Delsarte–Yudin bounds for 52 axes on ℝP² with the harmonic contact repulsion max(0, 1 − r/0.8)²

N = 52 undirected axes in ℝ³ act as classical particles. Two at an angle θ have the distance r = sin θ. The energy E sums max(0, 1 − r/0.8)² over all 1326 pairs, and E₀ is its minimum. Particles may coincide.

Bounds are rounded outwards (lower ones down, upper ones up). Gaps and the slack on the trial come from the printed bounds, and shares of the slack are rounded so that they add up.

Write max(0, 1 − r/0.8)² as f(t), with t = cos²θ. The zonal polynomials of ℝP² are P₁ = (3t − 1)/2, P₂ = (35t² − 30t + 3)/8, P₃ = (231t³ − 315t² + 105t − 5)/16, P₄ = (6435t⁴ − 12012t³ + 6930t² − 1260t + 35)/128, P₅ = (46189t⁵ − 109395t⁴ + 90090t³ − 30030t² + 3465t − 63)/256, … By the addition theorem, each structure factor S_k = 1 + (1/26) Σ_pairs P_k(t) is a sum of squares. For h = Σ c_k P_k,
E = 1352 c₀ − 26 h(1) + Σ_pairs (f − h) + 26 Σ_(k≥1) c_k S_k,
so E₀ ≥ 1352 c₀ − 26 h(1) if h ≤ f and c₁, c₂, … ≥ 0. Numerically f = 0.0575 + 0.229 P₁ + 0.238 P₂ + 0.145 P₃ + 0.0675 P₄ + 0.0428 P₅ + 0.0353 P₆ + 0.0243 P₇ + 0.0170 P₈ + … No coefficient with 1 ≤ k ≤ 20 is below −10⁻⁵.

Linear programs find h, and interval arithmetic proves h ≤ f. The dual optimum (uncertified) gives a particle w partners at each contact point t, and its first negative S_k shows the least degree worth trying next. Up to degree 1 nothing beats h = 0 noticeably.
degree | t (w) with w ≥ 0.01 | f(t) | lower bound | next S_k ≤ −0.002 (k ≤ 30) | seconds
2 | 0 (22.6), 0.576 (28.4) | 0, 0.035 | 25.4 | S₃ = −15 | 0.04
3 | 0.11 (33.1), 0.71 (17.9) | 0, 0.107 | 49.48 | S₄ = −12 | 0.03
4 | 0 (8.3), 0.096 (16), 0.401 (16.9), 0.815 (9.8) | 0, 0, 0.001, 0.214 | 55.13 | S₅ = −2.7 | 0.04
5 | 0.053 (23.6), 0.411 (18.3), 0.825 (9.2) | 0, 0.002, 0.228 | 55.18 | S₆ = −8.2 | 0.05
7 | 0.01 (11.7), 0.14 (15.3), 0.419 (12.4), 0.697 (7), 0.882 (4.5) | 0, 0, 0.002, 0.097, 0.326 | 56.720 | S₉ = −3.1 | 0.04
9 | 0.016 (13.4), 0.157 (14.3), 0.424 (11.6), 0.684 (6.8), 0.878 (4.9) | 0, 0, 0.003, 0.088, 0.317 | 56.729 | S₁₀ = −1.1 | 0.05
12 | 0 (4.7), 0.031 (9.8), 0.165 (13.4), 0.424 (11.3), 0.68 (6.9), 0.877 (5) | 0, 0, 0, 0.003, 0.086, 0.315 | 56.741 | S₁₃ = −4.1 | 0.05
30 | 0 (2.8), …, 0.561 (2.8), 0.648 (1.2), 0.726 (4.6), 0.882 (4.5) | 0, …, 0.03, 0.067, 0.119, 0.326 | 56.800 | – | 0.1

The best of 300 descents has, numerically, the point group Ci, 52 inequivalent sites and the Delaunay coordinations 4 (×2), 5 (×12), 6 (×28), 7 (×10), with t from 4×10⁻⁶ to 0.908. Its S_k start 0.00017, 4.9×10⁻⁵, 0.00013, 0.0025, 0.0095, 0.021, 0.074, 2.9. Its verified energy gives 56.800 ≤ E₀ ≤ 56.961. Random positions average 76.31, so the correlation energy (the amount that the upper bound saves) is 19.35. Relative to the correlation energy, the gap is 163% at degree 2, 39% at 3, 9.5% at 4, 9.2% at 5, 1.2% at 7, 1.2% at 9, 1.1% at 12 and 0.83% at 30.

A short certificate is exactly
h = 0.055694 + 0.22063 P₁ + 0.2253 P₂ + 0.12661 P₃ + 0.04676 P₄ + 0.02152 P₅ + 0.01385 P₆ + 0.00443 P₇,
with h ≤ f proved on 22 subintervals. It has h(1) = 0.714794 against f(1) = 1, so E₀ ≥ 56.713. Its slack on the trial is 0.248. From unrounded values, the S_k supply 10.6% of that, including S₅ (2.2%), S₆ (3.1%) and S₇ (3.4%). The table shares out the rest, assigning the trial's pairs to the nearest local minimum of f − h.
t | P₁, P₂, P₃, P₄, P₅, P₆, P₇ | f | h | pairs | share of slack
0.01 | −0.485, 0.338, −0.249, 0.18, −0.122, 0.071, −0.025 | 0 | −0.000005 | 337 | 2.6%
0.14 | −0.29, −0.064, 0.26, −0.282, 0.161, 0.02, −0.164 | 0 | −0.000007 | 382 | 18.8%
0.419 | 0.129, −0.428, 0.043, 0.3, −0.123, −0.211, 0.169 | 0.002229 | 0.002224 | 300 | 39.9%
0.697 | 0.546, −0.113, −0.414, −0.197, 0.188, 0.298, 0.056 | 0.097302 | 0.097295 | 186 | 18.6%
0.882 | 0.823, 0.471, 0.066, −0.257, −0.402, −0.349, −0.151 | 0.325597 | 0.325596 | 121 | 9.5%

The same h gives E₀ ≥ 0.027847N² − 0.357397N for every N.
N | lower | upper
50 | 51.747 | 51.992
51 | 54.202 | 54.450
52 | 56.713 | 56.961
53 | 59.280 | 59.522
54 | 61.902 | 62.140